Temple and Schur bounds for Ni₅ as a 5-site fragment of the triangular lattice

All 5 sites are Ni²⁺ (s = 1). H = Σ J Sᵢ·Sⱼ over 5 bonds (model values, cm⁻¹):
J = 8 on 1–3, 2–3, 3–4
J = 7 on 1–4, 4–5
Bound E(S), the lowest energy of total spin S, and find the ground state's spin.

Bounds are rounded outwards (lower ones down, upper ones up), and the squared elements w and the terms of Schur's sum are rounded up. Errors and differences come from the printed numbers.

With S(…) summing spins, H is H₀ = 7 S₁·S₄ + 8 S(1,2,4)·S₃ plus V = 7 S₄·S₅. If S(1,4), S(1,2,4) and S(1,2,3,4) have spins a, b and c, H₀ has Kambe's levels ε = 3.5 a(a+1) − 4 b(b+1) + 4 c(c+1) − 22. Also 7 S₄·S₅ ≥ −7×1×(1 + 1) = −14.

By Weyl, a sector's nth level is at least its nth ε − 14; ρ is this bound for n = 2. Its first Kambe state has ⟨H⟩ = η ≥ E, where each bond of V adds J × projection factors × the dot product of the groups it joins. V's squared elements w to other states follow from 6j symbols, and only nonzero ones are listed. Temple gives E ≥ η − Σw/(ρ − η) if η < ρ. The Schur complement gives E ≥ L if L < ρ and Σ w/(ε − 14 − L) ≤ η − L.

S = 0, 6 multiplets: (a, b, c) = (1, 2, 1) at ε = −31, (0, 1, 1) at −22, (2, 2, 1) at −17, (1, 1, 1) at −15, …
  η = −31 + 7×(3/8)×(−2) = −36.25, and ρ = −36.
  To (0, 1, 1) at −22: w = 7²×5/9 < 27.23
  To (2, 2, 1) at −17: w = 7²×3/16 = 9.1875
  To (1, 1, 1) at −15: w = 7²×5/48 < 5.105
  To (2, 1, 1) at −1: w = 7²×1/144 < 0.3403
  Temple: E ≥ −36.25 − 41.8628/0.25 ≥ −203.71, worse than Weyl's −45.
  Schur: L = −42.02 works, as 27.23/6.02 + 9.1875/11.02 + 5.105/13.02 + 0.3403/27.02 ≤ 4.524 + 0.834 + 0.393 + 0.013 = 5.764 ≤ 5.77.

S = 1, 15 multiplets: (a, b, c) = (1, 2, 1) at ε = −31, (0, 1, 0) at −30, (2, 3, 2) at −25, (1, 1, 0) at −23, …
  η = −31 + 7×(3/8)×(−1) = −33.625, and ρ = −44.
  To (0, 1, 0) at −30: w = 7²×20/27 < 36.3
  To (2, 3, 2) at −25: w = 7²×7/20 = 17.15
  To (1, 1, 0) at −23: w = 7²×5/36 < 6.806
  To (0, 1, 1) at −22: w = 7²×5/36 < 6.806
  To (2, 2, 1) at −17: w = 7²×3/64 < 2.297
  To (1, 1, 1) at −15: w = 7²×5/192 < 1.277
  To (1, 2, 2) at −15: w = 7²×3/64 < 2.297
  To (2, 1, 0) at −9: w = 7²×1/108 < 0.4538
  To (0, 1, 2) at −6: w = 7²×1/108 < 0.4538
  To (2, 1, 1) at −1: w = 7²×1/576 < 0.08507
  To (2, 2, 2) at −1: w = 7²×1/64 < 0.7657
  To (1, 1, 2) at 1: w = 7²×1/576 < 0.08507
  To (2, 1, 2) at 15: w = 7²×1/8640 < 0.005672
  Temple fails, as η ≥ ρ.
  Schur: L = −47.54 works, as 36.3/3.54 + 17.15/8.54 + 6.806/10.54 + 6.806/11.54 + 2.297/16.54 + 1.277/18.54 + 2.297/18.54 + 0.4538/24.54 + 0.4538/27.54 + 0.08507/32.54 + 0.7657/32.54 + 0.08507/34.54 + 0.005672/48.54 ≤ 10.255 + 2.009 + 0.646 + 0.59 + 0.139 + 0.069 + 0.124 + 0.019 + 0.017 + 0.003 + 0.024 + 0.003 + 0.001 = 13.899 ≤ 13.915. Weyl's −45 is better.

S = 2, 15 multiplets: (a, b, c) = (1, 2, 1) at ε = −31, (2, 3, 2) at −25, (0, 1, 1) at −22, (2, 2, 1) at −17, …
  η = −31 + 7×(3/8) = −28.375, and ρ = −39.
  To (2, 3, 2) at −25: w = 7²×63/100 = 30.87
  To (0, 1, 1) at −22: w = 7²×5/36 < 6.806
  To (2, 2, 1) at −17: w = 7²×3/64 < 2.297
  To (1, 1, 1) at −15: w = 7²×5/192 < 1.277
  To (1, 2, 2) at −15: w = 7²×27/320 < 4.135
  To (0, 1, 2) at −6: w = 7²×1/60 < 0.8167
  To (2, 1, 1) at −1: w = 7²×1/576 < 0.08507
  To (2, 2, 2) at −1: w = 7²×9/320 < 1.379
  To (1, 1, 2) at 1: w = 7²×1/320 < 0.1532
  To (2, 1, 2) at 15: w = 7²×1/4800 < 0.01021
  Temple fails, as η ≥ ρ.
  Schur: L = −41.71 works, as 30.87/2.71 + 6.806/5.71 + 2.297/10.71 + 1.277/12.71 + 4.135/12.71 + 0.8167/21.71 + 0.08507/26.71 + 1.379/26.71 + 0.1532/28.71 + 0.01021/42.71 ≤ 11.392 + 1.192 + 0.215 + 0.101 + 0.326 + 0.038 + 0.004 + 0.052 + 0.006 + 0.001 = 13.327 ≤ 13.335.

S = 3, 10 multiplets: (a, b, c) = (2, 3, 2) at ε = −25, (1, 2, 2) at −15, (0, 1, 2) at −6, (2, 2, 2) at −1, …
  η = −25 + 7×(4/9)×2 = −169/9, between −18.778 and −18.777, and ρ = −29.
  To (1, 2, 2) at −15: w = 7²×7/135 < 2.541
  To (2, 2, 2) at −1: w = 7²×7/405 < 0.847
  To (2, 3, 3) at −1: w = 7²×80/567 < 6.914
  To (1, 2, 3) at 9: w = 7²×2/945 < 0.1038
  To (2, 2, 3) at 23: w = 7²×2/2835 < 0.03457
  Temple fails, as η ≥ ρ.
  Schur: L = −29.26 works, as 2.541/0.26 + 0.847/14.26 + 6.914/14.26 + 0.1038/24.26 + 0.03457/38.26 ≤ 9.774 + 0.06 + 0.485 + 0.005 + 0.001 = 10.325 ≤ 10.482.

Diagonalization certifies −38.733 ≤ E(0) ≤ −38.732. Errors from that upper end, relative to η − E ≈ −36.25 + 38.732 = 2.482, with Schur and Ritz keeping the lowest Kambe states exactly:
  Weyl: ≥ −45 (253%)
  Temple: ≥ −203.71 (6647%)
  1 state: ≥ −42.02 (132%), ≤ −36.25 (100%)
  2 states: ≥ −39.19 (18%), ≤ −37.95 (32%)
  3 states: ≥ −38.778 (1.9%), ≤ −38.60 (5.3%)
  5 states: ≥ −38.758 (1.0%), ≤ −38.666 (2.7%)
Second-order perturbation theory, −36.25 − 27.23/9 − 9.1875/14 − 5.105/16 − 0.3403/30 ≈ −40.26, is too low by 62% of η − E.

For other spins Weyl gives E(4) ≥ −15 from (2, 3, 3), E(5) ≥ 17 from (2, 3, 4). That leaves S = 0, 1 and 2 open. With every sector diagonalized, E(1) ≤ −41.078 and any other spin has E ≥ −38.733, so 1 is lowest, by at least 2.345 cm⁻¹.